A particle in a wavy disc with the harmonics 3 and 4

A hard wall follows (ρ cos t, ρ sin t), with ρ = 1 + 0.15 cos 3t + 0.05 cos 4t. Bound the lowest eigenvalue λ of the continuum −∇² inside.

Bounds, including those on the sums u and v, are rounded outwards (lower ones down, upper ones up). Percentages come from the printed bounds.

The area is 1.0125π, so Faber–Krahn gives λ ≥ 5.711. In polar coordinates, these two sums solve −∇²ψ = k²ψ exactly, for k = 2.39 and 2.58:

u = J₀(2.39r) + 0.01 J₁(2.39r) cos θ − 0.02 J₂(2.39r) cos 2θ + 0.94 J₃(2.39r) cos 3θ + 0.85 J₄(2.39r) cos 4θ
v = J₀(2.58r) − 0.13 J₁(2.58r) cos θ + 0.78 J₃(2.58r) cos 3θ + 0.49 J₄(2.58r) cos 4θ

Along the part of the wall that symmetry doesn't repeat, with each term rounded to four decimals and left out if that gives zero:

t | r | u on the wall | v on the wall
0° | 1.200 | −0.2121 + 0.0039 − 0.0096 + 0.2681 + 0.0978 = 0.1481 | −0.2909 − 0.0393 + 0.2541 + 0.0711 = −0.0050
15° | 1.131 | −0.1439 + 0.0043 − 0.0081 + 0.1693 + 0.0405 = 0.0621 | −0.2311 − 0.0463 + 0.1624 + 0.0297 = −0.0853
30° | 0.975 | 0.0393 + 0.0046 − 0.0042 − 0.0247 = 0.0150 | −0.0561 − 0.0555 − 0.0185 = −0.1301
45° | 0.844 | 0.2141 + 0.0041 − 0.0875 − 0.0298 = 0.1009 | 0.1230 − 0.0514 − 0.0874 − 0.0225 = −0.0383
60° | 0.825 | 0.2402 + 0.0029 + 0.0035 − 0.1170 − 0.0137 = 0.1159 | 0.1505 − 0.0367 − 0.1171 − 0.0104 = −0.0137
75° | 0.919 | 0.1124 + 0.0014 + 0.0068 − 0.1075 + 0.0201 = 0.0332 | 0.0178 − 0.0177 − 0.1063 + 0.0151 = −0.0911
90° | 1.050 | −0.0531 + 0.0089 + 0.0635 = 0.0193 | −0.1464 + 0.0470 = −0.0994
105° | 1.131 | −0.1439 − 0.0011 + 0.0081 + 0.1693 + 0.0405 = 0.0729 | −0.2311 + 0.0124 + 0.1624 + 0.0297 = −0.0266
120° | 1.125 | −0.1375 − 0.0022 + 0.0047 + 0.2368 − 0.0398 = 0.0620 | −0.2252 + 0.0243 + 0.2274 − 0.0292 = −0.0027
135° | 1.056 | −0.0602 − 0.0035 + 0.1469 − 0.0647 = 0.0185 | −0.1532 + 0.0399 + 0.1427 − 0.0479 = −0.0185
150° | 0.975 | 0.0393 − 0.0046 − 0.0042 − 0.0247 = 0.0058 | −0.0561 + 0.0555 − 0.0185 = −0.0191
165° | 0.919 | 0.1124 − 0.0054 − 0.0068 − 0.1075 + 0.0201 = 0.0128 | 0.0178 + 0.0661 − 0.1063 + 0.0151 = −0.0073
180° | 0.900 | 0.1378 − 0.0056 − 0.0077 − 0.1447 + 0.0374 = 0.0172 | 0.0437 + 0.0697 − 0.1435 + 0.0281 = −0.0020

A fine grid with a bound on the second derivative proves u ≥ 0.0056 and v ≤ −0.0019 on the whole wall. As v(0) = 1, a nodal domain of v lies inside, so λ ≤ 2.58² = 6.6564. If u were negative somewhere inside, that nodal domain would have the level 2.39², and so by Faber–Krahn an area of at least 1.012π. For r ≤ 0.05, |Jₘ(x)| ≤ (x/2)ᵐ/m! gives u ≥ J₀(0.1195) − 0.001 > 0. The remaining area 1.01π is too small. So u is positive, and by Barta λ ≥ 2.39² = 5.7121. Linear programs for the coefficients, which must leave a margin for the gaps in the grid, give:

highest order | lower | upper | gap/upper | time
0 | 4.01 | 8.67 | 54% | 0.2 s
1 | 4.32 | 8.05 | 46% | 0.3 s
2 | 4.35 | 7.94 | 45% | 0.4 s
4 | 5.78 | 6.62 | 13% | 0.5 s
7 | 6.01 | 6.39 | 5.9% | 0.7 s
11 | 6.11 | 6.29 | 2.9% | 1.1 s
17 | 6.165 | 6.228 | 1.0% | 1.5 s

The best lower bound, 6.165, beats Faber–Krahn by 7.9%.